Testing a bound from the variance for a sextic single well

(a) A particle on the line has H = −d²/dx² + V with V = 4x⁶ + x³/2 (ħ²/2m = 1). E₀ is its lowest energy. The state ψ = φ = e^(−3x²/2) has mean energy η and variance σ². Let C = η − σ²/6, which is Temple's formula with the gap above φ in the harmonic problem whose lowest state is φ. Prove or refute the claim E₀ ≥ C.
(b) As in (a), with V = 4x⁶ + x³.
(c) A particle on the line has H = −d²/dx² + V with V = 4x⁶ + 9x³ (ħ²/2m = 1). The state ψ = φ = e^(−2x²) has mean energy η and variance σ². Let C = η − σ²/8, which is Temple's formula with the gap above φ in the harmonic problem whose lowest state is φ. The rest is as in (a).

Bounds are rounded outwards (lower ones down, upper ones up), energy variances are rounded up, and in the proof C is rounded towards E₀. Percentages come from the rounded numbers as printed.

(a) For ψ = φ = e^(−3x²/2), (H − 2)ψ = (4x⁶ + x³/2 − 9x² + 1)φ. Averaging over the normalized φ², x is Gaussian with mean 0 and variance 1/6, so ⟨x²⟩ = 1/6, ⟨x³⟩ = 0, ⟨x⁴⟩ = 1/12, ⟨x⁵⟩ = 0, ⟨x⁶⟩ = 5/72, ⟨x⁸⟩ = 35/432, ⟨x⁹⟩ = 0 and ⟨x¹²⟩ = 385/1728. Then
  (ψ, (H − 2)ψ) = ⟨4x⁶ + x³/2 − 9x² + 1⟩ = 5/18 − 3/2 + 1 = −2/9
  ‖(H − 2)ψ‖² = ⟨16x¹² + 4x⁹ − 72x⁸ + 33x⁶/4 − 9x⁵ + 81x⁴ + x³ − 18x² + 1⟩ = 385/108 − 35/6 + 55/96 + 27/4 − 3 + 1 = 2639/864
so η = 2 − 2/9 = 16/9 and σ² = 2639/864 − (2/9)² = 7789/2592. So C = 16/9 − (7789/2592)/6 = 19859/15552 < 1.28. Temple's inequality would need a proof that the rest of the spectrum lies above 16/9 + 6 = 70/9.

For real W(x), integrating ‖ψ′ + Wψ‖² by parts gives H = A†A + U, with A = d/dx + W and U = V + W′ − W². As A†A ≥ 0, E₀ ≥ inf U, and a number lies under U if the difference can be written with no negative term. With W = bx³ + ax, U = (4 − b²)x⁶ − 2abx⁴ + x³/2 + (3b − a²)x² + a, and inf U is largest near a = 1.43 and b = 1.16. For W = 6x³/5 + 7x/5,
  W′ = 18x²/5 + 7/5 and W² = 36x⁶/25 + 84x⁴/25 + 49x²/25
  U = 64x⁶/25 − 84x⁴/25 + x³/2 + 41x²/25 + 7/5
  U − 7/5 = 64x⁶/25 − 84x⁴/25 + x³/2 + 41x²/25 = x²(x + 7/8)²[(64/25)(x − 7/8)² + 622/5225] + (2304/5225)x²(x + 127/384)² ≥ 0
so E₀ ≥ 7/5 = 1.4. That exceeds C, so the claim is true here.

Upper bound. The mean energy of any trial state is at least E₀. Take ψ = φ = e^(−3x²/2), so that ψ′/φ = −3x. Averaging over the normalized φ², x is Gaussian with mean 0 and variance 1/6, so ⟨x²⟩ = 1/6, ⟨x³⟩ = 0 and ⟨x⁶⟩ = 5/72. Then
  kinetic = ⟨9x²⟩ = 3/2
  potential = ⟨4x⁶ + x³/2⟩ = 5/18
and E₀ ≤ 3/2 + 5/18 = 16/9 < 1.78.

So 1.40 ≤ E₀ ≤ 1.78, a gap of 23% of the zero-point energy (1.63). Numerically (uncertified) E₀ ≈ 1.615. On the same scale the lower bound misses it by 13%, and the upper by 10%. C ≈ 1.277 lies below the numerical E₀ by 21% of that scale. The next level is near 6.13, against η ≈ 1.78.

(b) For ψ = φ = e^(−3x²/2), (H − 2)ψ = (4x⁶ + x³ − 9x² + 1)φ. Averaging over the normalized φ², x is Gaussian with mean 0 and variance 1/6, so ⟨x²⟩ = 1/6, ⟨x³⟩ = 0, ⟨x⁴⟩ = 1/12, ⟨x⁵⟩ = 0, ⟨x⁶⟩ = 5/72, ⟨x⁸⟩ = 35/432, ⟨x⁹⟩ = 0 and ⟨x¹²⟩ = 385/1728. Then
  (ψ, (H − 2)ψ) = ⟨4x⁶ + x³ − 9x² + 1⟩ = 5/18 − 3/2 + 1 = −2/9
  ‖(H − 2)ψ‖² = ⟨16x¹² + 8x⁹ − 72x⁸ + 9x⁶ − 18x⁵ + 81x⁴ + 2x³ − 18x² + 1⟩ = 385/108 − 35/6 + 5/8 + 27/4 − 3 + 1 = 671/216
so η = 2 − 2/9 = 16/9 and σ² = 671/216 − (2/9)² = 1981/648. So C = 16/9 − (1981/648)/6 = 4931/3888 < 1.269.

With W = bx³ + ax, U = (4 − b²)x⁶ − 2abx⁴ + x³ + (3b − a²)x² + a, and inf U is largest near a = 1.33 and b = 1.16. For W = 7x³/6 + 4x/3,
  W′ = 7x²/2 + 4/3 and W² = 49x⁶/36 + 28x⁴/9 + 16x²/9
  U = 95x⁶/36 − 28x⁴/9 + x³ + 31x²/18 + 4/3
  U − 4/3 = 95x⁶/36 − 28x⁴/9 + x³ + 31x²/18 = (95/36)x²(x² − 7/10)² + (7/12)x²(x + 6/7)² + x²/1680 ≥ 0
so E₀ ≥ 4/3 > 1.333. That exceeds C, so the claim is true here.

Upper bound. Take ψ = φ = e^(−5x²/4), so that ψ′/φ = −5x/2. Averaging over the normalized φ², x is Gaussian with mean 0 and variance 1/5, so ⟨x²⟩ = 1/5, ⟨x³⟩ = 0 and ⟨x⁶⟩ = 3/25. Then
  kinetic = ⟨25x²/4⟩ = 5/4
  potential = ⟨4x⁶ + x³⟩ = 12/25
and E₀ ≤ 5/4 + 12/25 = 173/100 = 1.73.

So 1.333 ≤ E₀ ≤ 1.730, a gap of 24% of the zero-point energy (1.67). Numerically (uncertified) E₀ ≈ 1.6033. On the same scale the lower bound misses it by 16%, and the upper by 7.6%. C ≈ 1.2683 lies below the numerical E₀ by 20% of that scale. The next level is near 6.11, against η ≈ 1.78.

(c) For ψ = φ = e^(−2x²), (H − 2)ψ = (4x⁶ + 9x³ − 16x² + 2)φ. Averaging over the normalized φ², x is Gaussian with mean 0 and variance 1/8, so ⟨x²⟩ = 1/8, ⟨x³⟩ = 0, ⟨x⁴⟩ = 3/64, ⟨x⁵⟩ = 0, ⟨x⁶⟩ = 15/512, ⟨x⁸⟩ = 105/4096, ⟨x⁹⟩ = 0 and ⟨x¹²⟩ = 10395/262144. Then
  (ψ, (H − 2)ψ) = ⟨4x⁶ + 9x³ − 16x² + 2⟩ = 15/128 − 2 + 2 = 15/128
  ‖(H − 2)ψ‖² = ⟨16x¹² + 72x⁹ − 128x⁸ + 97x⁶ − 288x⁵ + 256x⁴ + 36x³ − 64x² + 4⟩ = 10395/16384 − 105/32 + 1455/512 + 12 − 8 + 4 = 134267/16384
so η = 2 + 15/128 = 271/128 and σ² = 134267/16384 − (15/128)² < 8.19. Exactly, σ² = 67021/8192, so C = 271/128 − (67021/8192)/8 = 71731/65536 > 1.09. Temple's inequality would need a proof that the rest of the spectrum lies above 271/128 + 8 = 1295/128.

Take ψ = φ = e^(−3(x + 1/2)²/2), so that ψ′/φ = −3x − 3/2. Averaging over the normalized φ², x is Gaussian with mean −1/2 and variance 1/6, so ⟨x⟩ = −1/2, ⟨x²⟩ = 5/12, ⟨x³⟩ = −3/8 and ⟨x⁶⟩ = 319/576. Then
  kinetic = ⟨9x² + 9x + 9/4⟩ = 15/4 − 9/2 + 9/4 = 3/2
  potential = ⟨4x⁶ + 9x³⟩ = 319/144 − 27/8 = −167/144
and E₀ ≤ 3/2 − 167/144 = 49/144 < 0.35. That is less than C, so the claim is false.

A valid lower bound. With W = bx³ + a, U = (4 − b²)x⁶ + (9 − 2ab)x³ + 3bx² − a², and inf U is largest near a = 0.849 and b = 1.68. For W = 13x³/8 + 7/8,
  W′ = 39x²/8 and W² = 169x⁶/64 + 91x³/32 + 49/64
  U = 87x⁶/64 + 197x³/32 + 39x²/8 − 49/64
  U + 49/64 = 87x⁶/64 + 197x³/32 + 39x²/8 = x²(x + 1)²[(87/64)(x − 1)² + 341/320] + (529/320)x²(x + 28/23)² ≥ 0
so E₀ ≥ −49/64 > −0.77.

So −0.77 ≤ E₀ ≤ 0.35, a gap of 23% of the zero-point energy (4.82). Numerically (uncertified) E₀ ≈ −0.239. On the same scale the lower bound misses it by 11%, and the upper by 12%. C ≈ 1.095 lies above the numerical E₀ by 28% of that scale. The next level is near 4.38, against η ≈ 2.12.